Cutting a C₂₄H₁₄ hydrocarbon with two pentagons and four hexagons into fragments: lower bounds in the Hubbard model

The molecule is C₂₄H₁₄, with the SMILES C1=CC2=CC=C3C4=CC=C5C=CC=C5C4=C4C=CC=CC4=C3C2=C1. Its 24 carbons, numbered in that order, have one π orbital each, and the 29 bonds are 1–2–…–24, 1–24, 3–23, 6–22, 7–15, 10–14 and 16–21. The Hamiltonian is H = −t Σ hᵢⱼ + U Σ nᵢ↑nᵢ↓, where hᵢⱼ = Σσ (c†ᵢσ cⱼσ + h.c.) hops along a bond. Here t = 1 and U = 2, so energies are in units of t.

We bound E₀, the lowest energy of this finite lattice model with 24 π electrons, using interacting pieces of at most six atoms.

Bounds are rounded outwards (lower ones down, upper ones up), unless marked “about”. Gaps and percentages come from the printed numbers.

From above, the best determinant found, which breaks spin symmetry with |n↑ − n↓| up to 0.45, gives −21.378 and a matrix-product state of bond dimension 300 gives E₀ ≤ −22.744, with a hopping energy of −31.6. For a lower bound, put xᵢ = nᵢ − 1 and qᵢ = xᵢ²/2. Since Σxᵢ = 0, the on-site terms equal 2Σqᵢ, and any multiple μΣxᵢ can be subtracted. If H is cut into pieces, E₀ is at least the sum of their lowest eigenvalues, each taken over all electron numbers N and spins S (Anderson's bound).

Start with the pentagons and hexagons. Each term is shared equally among those of the six pieces that contain it. Here μ = 0. Like pieces share a row.

piece | how many | N, S | energy ≥
−(h₁₂ + h₁,₂₄ + h₂₃ + h₂₃,₂₄) − (1/2)h₃,₂₃ + 2(q₁ + q₂ + q₂₄) + q₃ + q₂₃ | 2 | 6, 0 | −4.019
−(h₃₄ + h₄₅ + h₅₆ + h₂₂,₂₃) − (1/2)(h₃,₂₃ + h₆,₂₂) + q₃ + q₆ + q₂₂ + q₂₃ + 2(q₄ + q₅) | 2 | 6, 0 | −5.132
−(h₆₇ + h₁₅,₁₆ + h₂₁,₂₂) − (1/2)(h₆,₂₂ + h₇,₁₅ + h₁₆,₂₁) + q₆ + q₇ + q₁₅ + q₁₆ + q₂₁ + q₂₂ | 1 | 6, 0 | −5.115
−(h₁₆,₁₇ + h₁₇,₁₈ + h₁₈,₁₉ + h₁₉,₂₀ + h₂₀,₂₁) − (1/2)h₁₆,₂₁ + q₁₆ + q₂₁ + 2(q₁₇ + q₁₈ + q₁₉ + q₂₀) | 1 | 6, 0 | −5.221

So E₀ ≥ −2×4.019 − 2×5.132 − 5.115 − 5.221 = −28.638. The pieces' ground states disagree: ⟨h₁₆,₂₁⟩ is 0.62 in {6, 7, 15, 16, 21, 22} but 0.97 in {16, 17, 18, 19, 20, 21} (the symmetry-averaged trial state has 1.06), and ⟨q₃⟩ is 0.190 in {3, 4, 5, 6, 22, 23} but 0.233 in {1, 2, 3, 23, 24} (the trial state has 0.197). Moving a little of a term to the piece where it contributes the higher energy raises the sum.

The next table tunes the shares, then adds a free-electron piece that spans the whole graph (its minimum is −Σ|one-electron levels|), and then lets overlapping pieces trade terms Sᵢ·Sⱼ, xᵢxⱼ and longer hops that cancel in the sum. Each entry has its own tuned μ.

pieces | how many | atoms in each | equal | tuned | free piece | trades | gap/hopping energy | seconds
bonds | 29 | 2 | −47.26 | −47.23 | −30.49 | −30.49 | 25% | 4.0
stars (an atom and its neighbours) | 24 | 3–4 | −29.01 | −26.86 | −26.35 | −26.17 | 11% | 5.9
connected triples | 44 | 3 | −32.39 | −30.77 | −27.46 | −27.25 | 14% | 13
pentagons and hexagons | 6 | 5–6 | −28.44 | −28.29 | −25.68 | −25.48 | 8.7% | 13
connected sets of four | 79 | 4 | −32.88 | −26.61 | −26.06 | −25.05 | 7.3% | 71
bonds with all their neighbours | 29 | 4–6 | −29.20 | −26.40 | −25.82 | −24.07 | 4.2% | 79

For the bonds with all their neighbours, the three steps remove 43%, 9% and 27% of the equal shares' gap. The connected sets of four end above the pentagons and hexagons, although the latter have up to six atoms. Without the free piece, the tuned bonds do worse than simply dropping U, which gives about −33.17.

Here is a whole certificate on the pentagons and hexagons, with the shares from the column “free piece” rounded. Here μ = −0.2. Copies are images under the twofold symmetry of H. A piece's slack is its mean in the symmetry-averaged trial state less its bound.

piece | copies | N, S | energy ≥ | slack
−0.9(h₁₂ + h₁,₂₄) − 0.6h₂₃ − 0.5h₃,₂₃ − 0.7h₂₃,₂₄ + 2(q₁ + q₂ + q₂₃ + q₂₄) + 1.2q₃ + 0.1(x₁ + x₃ + x₂₄) + 0.2x₂ | 2 | 5, 1/2 | −2.546 | 0.309
−0.5(h₃₄ + h₅₆) − 0.1h₃,₂₃ − 0.7h₄₅ − 0.3h₆,₂₂ − 0.2h₂₂,₂₃ + 0.8q₃ + 2(q₄ + q₅) + 1.7(q₆ + q₂₂) + 0.1(x₃ + x₅ + x₂₃) + 0.2(x₄ + x₆ + x₂₂) | 2 | 6, 0 | −1.578 | 0.447
−0.1(h₆₇ + h₆,₂₂ + h₇,₁₅ + h₁₅,₁₆ + h₁₆,₂₁ + h₂₁,₂₂) + 0.3(q₆ + q₇ + q₁₅ + q₂₂) + 0.2(q₁₆ + q₂₁) | 1 | 6, 0 | −0.475 | 0.226
−0.5(h₁₆,₁₇ + h₂₀,₂₁) − 0.3h₁₆,₂₁ − 0.9(h₁₇,₁₈ + h₁₈,₁₉ + h₁₉,₂₀) + 1.8(q₁₆ + q₂₁) + 2(q₁₇ + q₁₈ + q₁₉ + q₂₀) + 0.2(x₁₆ + x₁₇ + x₁₈ + x₁₉ + x₂₀ + x₂₁) | 1 | 6, 0 | −3.086 | 0.340
−0.1(h₁₂ + h₁,₂₄ + h₁₁,₁₂ + h₁₂,₁₃ + h₁₇,₁₈ + h₁₈,₁₉ + h₁₉,₂₀) − 0.4(h₂₃ + h₃,₂₃ + h₁₀,₁₁ + h₁₀,₁₄) − 0.5(h₃₄ + h₅₆ + h₇₈ + h₉,₁₀ + h₁₆,₁₇ + h₂₀,₂₁) − 0.3(h₄₅ + h₈₉ + h₁₃,₁₄ + h₂₃,₂₄) − 0.9(h₆₇ + h₁₅,₁₆ + h₂₁,₂₂) − 0.6(h₆,₂₂ + h₇,₁₅ + h₁₆,₂₁) − 0.8(h₁₄,₁₅ + h₂₂,₂₃) + 0.1(x₁ + x₅ + x₈ + x₁₂ + x₁₃ + x₁₄ + x₂₃ + x₂₄) | 1 | free | −14.093 | 1.079

So E₀ ≥ −2×2.546 − 2×1.578 − 0.475 − 3.086 − 14.093 = −25.902. The slacks of all copies add up to 3.157, which is this certificate's gap up to rounding, and 34% of that lies in the free piece. The best entry in the table of all the cuts gives −24.07 ≤ E₀ ≤ −22.744.